Density-matrix bounds for H₂CCHBHNH₂ as it twists about B–C2, (6e, 6o)

The model geometry is planar Cs, with these bond lengths in Å: C1–C2 1.33; B–C2 1.56; B–N 1.38; C1–H1 1.08; C1–H2 1.08; C2–H3 1.09; B–H4 1.17; N–H5 1.01; N–H6 1.01. Angles: B–C2–C1 125°, N–B–C2 119°, H3–C2–C1 117°, H1–C1–C2 123°, H2–C1–C2 121°, H4–B–C2 122°, H5–N–B 123°, H6–N–B 124°. Dihedrals: N–B–C2–C1 180°, B–C2–C1–H1 180°, H5–N–B–C2 0°. From there the two halves turn rigidly about B–C2, until the dihedral C1–C2–B–N is θ = 0°, 30°, 60°, 90°, 120°, 150° and 180°. At each point H is the Coulomb Hamiltonian of 6 electrons in the 6 natural orbitals of a singlet CASSCF/6-31G solution, with 12 inner orbitals kept full. This finite model is defined by its integrals in double precision, and its lower bounds say nothing about the continuum.

Orbitals at 180° (main atomic weights):
1: σ(B–C2); C2 2p 33%, B 2p 28%, C2 2s 23%
2: σ(C2–H3); C2 2p 51%, H3 1s 41%
3: π(B–N); N 2p 82%, B 2p 16%
4: π*(B–N); B 2p 53%, N 2p 15%, non-valence 28%
5: σ*(C2–H3); H3 1s 53%, C2 2p 30%
6: σ*(B–C2); B 2p 29%, B 2s 25%, C2 2p 24%

E(θ) is H's lowest singlet eigenvalue, in millihartree (mEh) from −158.331 hartree. The correlation energy will mean its depth below the restricted Hartree–Fock solution of H that is reached from Φ, the closed-shell determinant of these orbitals with most weight in that state. How do the lower bounds hold up along this path, and do MP2 or coupled cluster fall below them?

Energy bounds are rounded outwards (lower ones down, upper ones up), and MP2, CCSD and CCSD(T) energies towards E. The bounds' gaps, and the percentages that follow, come from the printed numbers.

⟨H⟩ is linear in the one- and two-electron density matrices (the moments), so its minimum under conditions that every state obeys is a lower bound, here certified in interval arithmetic. The minimizing moments are called the optimum. With annihilators a, occupations n = a†a and their total N, ⟨B†B⟩ ≥ 0 for any linear combination B of monomials aa (D), a†a† (Q) or a†a (G). For aaa (T1) or a†aa (T2), the three-electron terms cancel in ⟨B†B + BB†⟩ ≥ 0. The moments are spin-invariant, and obey the sum rules ⟨X(N − 6)⟩ = ⟨XS_z⟩ = 0 for X = 1 or a†a.

Full CI gives the trial state Ψ, which is numerically exact, so the gaps below are the lower bounds' own slack.
θ | natural occupations | weight of Φ | correlation energy | E ≤
0° | 1.99 1.98 1.98 0.02 0.02 0.01 | 0.97 | 45.3 | −41.040
30° | 1.99 1.98 1.98 0.02 0.02 0.01 | 0.97 | 45.4 | −42.062
60° | 1.99 1.98 1.98 0.02 0.02 0.01 | 0.97 | 45.7 | −41.028
90° | 1.99 1.98 1.98 0.02 0.02 0.01 | 0.97 | 45.9 | −38.710
120° | 1.99 1.98 1.98 0.02 0.02 0.01 | 0.97 | 45.7 | −39.715
150° | 1.99 1.98 1.98 0.02 0.02 0.01 | 0.97 | 45.5 | −43.465
180° | 1.99 1.98 1.98 0.02 0.02 0.01 | 0.97 | 45.1 | −45.167

Lower bounds, with each gap as a share of the correlation energy:
θ | DQ | DQG | DQG+T1 | DQG+T1+T2
0° | −92.6 (114%) | −42.433 (3.1%) | −41.157 (0.26%) | −41.051 (0.024%)
30° | −93.8 (114%) | −43.466 (3.1%) | −42.181 (0.26%) | −42.072 (0.022%)
60° | −94.3 (117%) | −42.738 (3.7%) | −41.182 (0.34%) | −41.044 (0.035%)
90° | −93.4 (119%) | −40.699 (4.3%) | −38.892 (0.40%) | −38.728 (0.039%)
120° | −94.7 (120%) | −41.701 (4.3%) | −39.897 (0.40%) | −39.733 (0.039%)
150° | −98.6 (121%) | −45.203 (3.8%) | −43.630 (0.36%) | −43.481 (0.035%)
180° | −102.0 (126%) | −46.640 (3.3%) | −45.305 (0.31%) | −45.179 (0.027%)
mean seconds | 0.05 | 0.09 | 0.2 | 1.2

Next is the DQG optimum, uncertified. An eigenvalue is the least value of a condition's mean square over B with coefficients of norm 1 (– if above −10⁻⁵).
θ | DQG gap | largest difference from Ψ's occupations | T1 eigenvalue | T2 eigenvalue | gap closed by T1
0° | 1.393 | 0.0012 | −0.0020 | −0.0064 | 92%
30° | 1.404 | 0.0012 | −0.0020 | −0.0065 | 92%
60° | 1.710 | 0.0015 | −0.0021 | −0.0041 | 91%
90° | 1.989 | 0.0018 | −0.0023 | −0.0036 | 91%
120° | 1.986 | 0.0018 | −0.0023 | −0.0035 | 91%
150° | 1.738 | 0.0015 | −0.0021 | −0.0035 | 91%
180° | 1.473 | 0.0012 | −0.0019 | −0.0047 | 91%

At 90°, where the DQG gap is largest in mEh, Ψ has the leading weights |222000⟩ 0.973, |220200⟩ 0.0086, |202020⟩ 0.0050 (digits are occupations of that point's natural orbitals, in order). The DQG optimum violates T1, for example on orbitals 1 [σ(B–C2)], 2 [σ(C2–H3)], 3 [π(B–N)], 4 [mixed] and 5 [σ*(C2–H3)]. Take B₁ = a₅↑a₃↑a₁↑, B₂ = a₄↑a₃↑a₁↑ and B₃ = a₄↑a₃↑a₂↑ (braces are anticommutators).
rounded mean of | Ψ | DQG
{B₁†, B₁} = n₁↑n₃↑n₅↑ + (1−n₁↑)(1−n₃↑)(1−n₅↑) = 1 − n₁↑ − n₃↑ − n₅↑ + n₁↑n₃↑ + n₁↑n₅↑ + n₃↑n₅↑ | 0.0068 | 0.0056
{B₂†, B₂} = n₁↑n₃↑n₄↑ + (1−n₁↑)(1−n₃↑)(1−n₄↑) | 0.0012 | 0.0007
{B₃†, B₃} = n₂↑n₃↑n₄↑ + (1−n₂↑)(1−n₃↑)(1−n₄↑) | 0.0002 | 0.0001
{B₁†, B₂} = [n₁↑n₃↑ − (1−n₁↑)(1−n₃↑)]a†₅↑a₄↑ = −(1 − n₁↑ − n₃↑)a†₅↑a₄↑ | −0.0023 | −0.0022
{B₁†, B₃} = [n₃↑ + (1−n₃↑)]a†₁↑a†₅↑a₄↑a₂↑ = a†₁↑a†₅↑a₄↑a₂↑ | 0.0001 | 0.0005
{B₂†, B₃} = [n₃↑n₄↑ − (1−n₃↑)(1−n₄↑)]a†₁↑a₂↑ = −(1 − n₃↑ − n₄↑)a†₁↑a₂↑ | 0.0001 | 0.0005
For B = B₁ + 2B₂ − 2B₃, the last column gives ⟨B†B + BB†⟩ = 0.0056 + 4×0.0007 + 4×0.0001 − 4×0.0022 − 4×0.0005 − 8×0.0005 = −0.0060, against 0.0020 in Ψ. Alone, this 3×3 block gives E ≥ −40.650, closing 2.5% of the gap.

That optimum also violates T2, for example on orbitals 1 [σ(B–C2)], 2 [σ(C2–H3)] and 6 [σ*(B–C2)]. Take B₁ = a†₂↓a₆↑a₂↑ and B₂ = a†₂↓a₆↑a₁↑.
rounded mean of | Ψ | DQG
{B₁†, B₁} = n₂↑(1−n₂↓)n₆↑ + (1−n₂↑)n₂↓(1−n₆↑) = n₂↓ − n₂↑n₂↓ + n₂↑n₆↑ − n₂↓n₆↑ | 0.0026 | 0.0019
{B₂†, B₂} = n₁↑(1−n₂↓)n₆↑ + (1−n₁↑)n₂↓(1−n₆↑) | 0.0011 | 0.0016
{B₁†, B₂} = [(1−n₂↓)n₆↑ − n₂↓(1−n₆↑)]a†₂↑a₁↑ = −(n₂↓ − n₆↑)a†₂↑a₁↑ | −0.0014 | −0.0022
In the last column the cross term's size exceeds the Cauchy–Schwarz limit √(0.0019×0.0016) = 0.0017. For B = B₁ + B₂, ⟨B†B + BB†⟩ = 0.0019 + 0.0016 − 2×0.0022 = −0.0009, against 0.0009 in Ψ. Alone, this 2×2 block gives E ≥ −40.680, closing 1.0% of the gap.

At 180°, Ψ has the leading weights |222000⟩ 0.973, |220200⟩ 0.011, |202020⟩ 0.0074. The DQG optimum violates T1, for example on orbitals 2 [σ(C2–H3)], 5 [σ*(C2–H3)] and 6 [σ*(B–C2)]. Take B₁ = a₅↓a₅↑a₂↑ and B₂ = a₆↓a₅↑a₂↑.
rounded mean of | Ψ | DQG
{B₁†, B₁} = n₂↑n₅↑n₅↓ + (1−n₂↑)(1−n₅↑)(1−n₅↓) = 1 − n₂↑ − n₅↑ − n₅↓ + n₂↑n₅↑ + n₂↑n₅↓ + n₅↑n₅↓ | 0.00130 | 0.00110
{B₂†, B₂} = n₂↑n₅↑n₆↓ + (1−n₂↑)(1−n₅↑)(1−n₆↓) | 0.00030 | −0.00003
{B₁†, B₂} = [n₂↑n₅↑ − (1−n₂↑)(1−n₅↑)]a†₅↓a₆↓ = −(1 − n₂↑ − n₅↑)a†₅↓a₆↓ | 0.00053 | 0.00089
The last column's −0.00003 for B₂ is already impossible, and the cross term makes it worse. For B = B₁ − B₂, ⟨B†B + BB†⟩ = 0.00110 − 0.00003 − 2×0.00089 = −0.00071, against 0.00054 in Ψ. Alone, this 2×2 block gives E ≥ −46.578, closing 4.2% of the gap.

That optimum also violates T2, for example on orbitals 1 [σ(B–C2)], 5 [σ*(C2–H3)] and 6 [σ*(B–C2)]. Take B₁ = a†₅↓a₆↑a₁↑ and B₂ = a†₅↓a₅↑a₁↑.
rounded mean of | Ψ | DQG
{B₁†, B₁} = n₁↑(1−n₅↓)n₆↑ + (1−n₁↑)n₅↓(1−n₆↑) = n₅↓ − n₁↑n₅↓ + n₁↑n₆↑ − n₅↓n₆↑ | 0.0013 | 0.0014
{B₂†, B₂} = n₁↑n₅↑(1−n₅↓) + (1−n₁↑)(1−n₅↑)n₅↓ | 0.0011 | 0.0009
{B₁†, B₂} = [n₁↑(1−n₅↓) − (1−n₁↑)n₅↓]a†₆↑a₅↑ = (n₁↑ − n₅↓)a†₆↑a₅↑ | −0.0012 | −0.0017
For B = B₁ + B₂, the last column gives ⟨B†B + BB†⟩ = 0.0014 + 0.0009 − 2×0.0017 = −0.0011, against 0.0000 in Ψ. Alone, this 2×2 block gives E ≥ −46.582, closing 3.9% of the gap.

MP2, CCSD (iterated from the CISD amplitudes) and CCSD(T) are floating-point values for the same H, on the restricted Hartree–Fock solution that Φ relaxes to.
θ | HOMO–LUMO gap (hartree) | MP2 | CCSD | CCSD(T)
0° | 1.08 | −27.4 | −40.999 | −41.023
30° | 1.06 | −28.3 | −42.022 | −42.045
60° | 1.02 | −27.1 | −40.981 | −41.010
90° | 1.02 | −24.8 | −38.656 | −38.690
120° | 1.05 | −25.9 | −39.661 | −39.695
150° | 1.07 | −29.7 | −43.415 | −43.446
180° | 0.96 | −31.5 | −45.124 | −45.150
All the values shown lie above the upper bounds, and so above E.

One point's lower bound and another's upper bound enclose E(90°) − E(180°), which the trial energies put at 6.457.
conditions | at least | at most | width over that
DQG | −40.699 − (−45.167) = 4.468 | −38.710 − (−46.640) = 7.93 | 54%
DQG+T1 | −38.892 − (−45.167) = 6.275 | −38.710 − (−45.305) = 6.595 | 5.0%
DQG+T1+T2 | −38.728 − (−45.167) = 6.439 | −38.710 − (−45.179) = 6.469 | 0.46%
DQG+T1 proves that 180° is the lowest of these points in this orbital space, whereas DQG cannot rule out 150°.